Weighted Anderson clusters for the spin-(1, ½) Heisenberg ladder with unequal legs, and with four-spin exchange

Each cell n ∈ ℤ has spins aₙ and bₙ of lengths 1 and ½ (ħ = 1), and

H = Σₙ [aₙ·aₙ₊₁ + 0.5 bₙ·bₙ₊₁ + 1.5 aₙ·bₙ − 0.25 (aₙ·aₙ₊₁)(bₙ·bₙ₊₁)].

Bound the ground-state energy per cell, e, by sharing each coupling among its copies in a finite cluster, equally and then optimally.

Gaps come from the printed, rounded bounds.

If the translates of K add up to H, then e is at least K's lowest level. All bounds are verified and rounded outwards. On the consecutive sites a₁, b₁, a₂, b₂ (written a₁…b₂), equal shares give

K = a₁·a₂ + (1/2) b₁·b₂ + (3/4) (a₁·b₁ + a₂·b₂) − (1/4) (a₁·a₂)(b₁·b₂).

For total spin 0, with a₁ + b₁ of length ½ or 3/2, the matrix is [[−71/24, −31√2/48], [−31√2/48, −65/48]]. The sectors of K begin at −(69 + √1513)/32 ≈ −3.372 for total spin 0 (2 multiplets), −2.370 for 1 (4), −0.632 for 2 (3) and 1.8125 for 3 (1). So e ≥ −3.372.

On a₁…a₃, equal shares give

K = (1/2) (a₁·a₂ + a₂·a₃ + b₁·b₂) + (3/4) (a₁·b₁ + a₂·b₂) − (1/4) (a₁·a₂)(b₁·b₂).

The sectors of K begin at −2.287 for total spin 0 (4 multiplets), −2.907 for 1 (9), −1.780 for 2 (8), −0.167 for 3 (4) and 1.8125 for 4 (1). So e ≥ −2.907.

The lowest multiplet has ⟨a₁·a₂⟩ = −1.36 and ⟨a₂·a₃⟩ = −1.28; ⟨a₁·b₁⟩ = −0.84 and ⟨a₂·b₂⟩ = −0.77. To first order, moving part of a positive coupling to a copy with a higher mean raises the level. Optimizing and rounding gives

K = 0.45 a₁·a₂ + 0.55 a₂·a₃ + 0.5 b₁·b₂ + 0.35 a₁·b₁ + 1.15 a₂·b₂ − 0.25 (a₁·a₂)(b₁·b₂).

The sectors of K begin at −2.354 for total spin 0, −2.890 for 1, −2.065 for 2, −0.562 for 3 and 1.8125 for 4. So e ≥ −2.890.

Matrix-product states of bond dimension χ give e ≤ −2.499 (χ = 2), −2.647 (χ = 4), −2.689 (χ = 8), −2.696 (χ = 16) and −2.698 (χ = 32 to 48). For 9 of the 14 clusters tried, picked by their results, the table has the lower bound with equal shares, that level's total spin, and the bound with optimized shares. A gap is the distance to −2.698 as a fraction of |e| ≈ 2.698.

cluster | spins | states | equal shares | total spin | gap | optimized | gap | time
a₁…b₂ | 4 | 36 | −3.372 | 0 | 25% | −3.372 | 25% | 0.01 s
a₁…a₃ | 5 | 108 | −2.907 | 1 | 7.7% | −2.890 | 7.1% | 0.02 s
b₁…a₄ | 6 | 216 | −2.851 | 3/2 | 5.7% | −2.833 | 5.0% | 0.07 s
a₁…a₄ | 7 | 648 | −2.876 | ½ | 6.6% | −2.812 | 4.2% | 0.1 s
a₁…b₄ | 8 | 1296 | −2.906 | 0 | 7.7% | −2.805 | 4.0% | 0.3 s
b₁…b₅ | 9 | 2592 | −2.873 | ½ | 6.5% | −2.792 | 3.5% | 0.6 s
a₁…a₅ | 9 | 3888 | −2.801 | 1 | 3.8% | −2.756 | 2.1% | 0.6 s
b₁…a₆ | 10 | 7776 | −2.781 | 3/2 | 3.1% | −2.750 | 1.9% | 2 s
b₁…b₆ | 11 | 15552 | −2.798 | 1 | 3.7% | −2.747 | 1.8% | 5 s

So −2.747 ≤ e ≤ −2.698. The lower bound comes from the row b₁…b₆, whose shares are listed below. On b₁…b₅ optimizing gains 0.081. With the rest kept equal, reweighting aₙ·aₙ₊₁ alone recovers 33% of the unrounded gain; bₙ·bₙ₊₁ alone, 18%; aₙ·bₙ alone, 37%; (aₙ·aₙ₊₁)(bₙ·bₙ₊₁) alone, 5% (separate gains need not add up).

On b₁…b₆, the rounded shares below, listed from left to right, prove e ≥ −2.747. At the optimum, some state of the lowest level gives all copies of a term one mean. The means are uncertified.

term | copies' means at equal shares | new shares | common mean at the optimum | trial state
aₙ·aₙ₊₁ | −1.37, −1.15, −1.14, −1.38 | 0.17, 0.35, 0.33, 0.15 | −1.208 | −1.162
bₙ·bₙ₊₁ | −0.17, −0.30, −0.29, −0.29, −0.31 | 0.09, 0.19, 0.15, 0.1, −0.03 | −0.273 | −0.266
aₙ·bₙ | −0.89, −0.79, −0.82, −0.79, −0.91 | 0.14, 0.45, 0.56, 0.34, 0.01 | −0.846 | −0.849
(aₙ·aₙ₊₁)(bₙ·bₙ₊₁) | 0.60, 0.52, 0.52, 0.62 | −0.01, −0.08, −0.09, −0.07 | 0.530 | 0.518

Periodic rings have the uncertified energies per cell −2.8036 for 4 cells (below [−2.747, −2.698]), −2.5435 for 5 (above) and −2.7413 for 6 (inside).

With coupling J on (aₙ·aₙ₊₁)(bₙ·bₙ₊₁), the cluster a₁…a₃ has these rounded best shares. The upper bounds use χ ≤ 16.

J | equal-share bound | shares of aₙ·aₙ₊₁ | aₙ·bₙ | e ≥ | e ≤
−0.125 | −2.819 | 0.5, 0.5 | 0.4, 1.1 | −2.803 | −2.633
−0.375 | −3.005 | 0.4, 0.6 | 0.3, 1.2 | −2.986 | −2.762
−0.5 | −3.110 | 0.4, 0.6 | 0.3, 1.2 | −3.085 | −2.829
−0.75 | −3.346 | 0.3, 0.7 | 0.3, 1.2 | −3.300 | −2.968